Excited levels of a charge screened by an exponential cloud, bounded by tangent power laws

In the continuum in three dimensions, H = −½∇² + V(r) in atomic units, with V(r) = −(1/r + 0.005)e^(−0.01r). A level (n,ℓ) has n radial nodes and angular momentum ℓ. Bound (0,5), (1,4), (2,2), (3,1), (2,3), (4,0), (0,8), (2,8) and (8,1), with errors relative to each level's binding energy.

Bounds are rounded outwards (lower ones down, upper ones up). Errors and gaps come from the printed numbers.

Here V′ = (1/r² + 0.01/r + 0.00005)e^(−0.01r) is positive, and V″ = −(2/r³ + 0.02/r² + 0.0001/r + 0.0000005)e^(−0.01r). If V is a convex function of h(r), each tangent c + a h lies below V and bounds every level from below, by min–max. Concavity gives upper bounds. Any contact radius t is valid. The tables round the best t, and give the tangent's a and c, the level in the potential a h, and the bound that results. Errors are measured from the middle of the node count's intervals, in the last table.

For h = −1/r, rV″ + 2V′ = −0.0000005r e^(−0.01r) is negative, so V is concave in h. Then a = (1 + 0.01t + 0.00005t²)e^(−0.01t) and c = 0.00005(100 + t)e^(−0.01t). The Coulomb levels give E ≤ c − 0.5a²/N², with N = n + ℓ + 1. This is best where t³V′ = (t + 0.01t² + 0.00005t³)e^(−0.01t) equals N².
level | N | t | a | c | level of a h | upper | error
(0,5) | 6 | 36 | 0.994049 | 0.0047442 | −0.0137241 | −0.008979 | 0.23%
(1,4) | 6 | 36 | 0.994049 | 0.0047442 | −0.0137241 | −0.008979 | 0.57%
(2,2) | 5 | 25 | 0.9978385 | 0.0048675 | −0.0199136 | −0.015046 | 0.31%
(3,1) | 5 | 25 | 0.9978385 | 0.0048675 | −0.0199136 | −0.015046 | 0.37%
(2,3) | 6 | 36 | 0.994049 | 0.0047442 | −0.0137241 | −0.008979 | 0.84%
(4,0) | 5 | 25 | 0.9978385 | 0.0048675 | −0.0199136 | −0.015046 | 0.40%
(0,8) | 9 | 86 | 0.94357 | 0.0039354 | −0.0054958 | −0.001560 | 2.8%
(8,1) | 10 | 111 | 0.8984 | 0.003477 | −0.004036 | −0.00055 | 46%
No tangent was found that puts (2,8) appreciably below the threshold.

From below, V ≥ −1/r gives E ≥ −0.5/N²: −0.01389 for (0,5), −0.01389 for (1,4), −0.0200 for (2,2), −0.0200 for (3,1), −0.01389 for (2,3), −0.0200 for (4,0), −0.00618 for (0,8), −0.00414 for (2,8) and −0.00500 for (8,1).

A validated node count gives the true levels. They are shown with the gap between the best bounds above (or the threshold, for want of an upper one), the uncertified mean radius, and the local power 1 + rV″/V′ there:
level | E between | envelope gap | ⟨r⟩ | power
(0,5) | −0.0089995 and −0.0089994 | 55% | 39.3 | −1.02
(1,4) | −0.0090305 and −0.0090304 | 54% | 44.4 | −1.03
(2,2) | −0.01509209 and −0.01509208 | 33% | 34.6 | −1.01
(3,1) | −0.01510139 and −0.01510138 | 33% | 36.6 | −1.02
(2,3) | −0.0090548 and −0.0090547 | 54% | 48.5 | −1.04
(4,0) | −0.01510600 and −0.01510599 | 33% | 37.6 | −1.02
(0,8) | −0.0016053 and −0.0016052 | 288% | 91.5 | −1.16
(2,8) | −0.0001701 and −0.0001700 | 2430% | 190 | −1.73
(8,1) | −0.001012 and −0.001011 | 440% | 170 | −1.59

Of the eight steps between these levels in order of energy, the envelopes prove (2,2) < (2,3) and (0,5) < (0,8). Concavity in −1/r itself (Baumgartner–Grosse–Martin) puts (1,4) below (0,5), (2,3) below (1,4), (3,1) below (2,2) and (4,0) below (3,1), in fact by 0.000031, 0.000024, 9.3×10⁻⁶ and 4.6×10⁻⁶.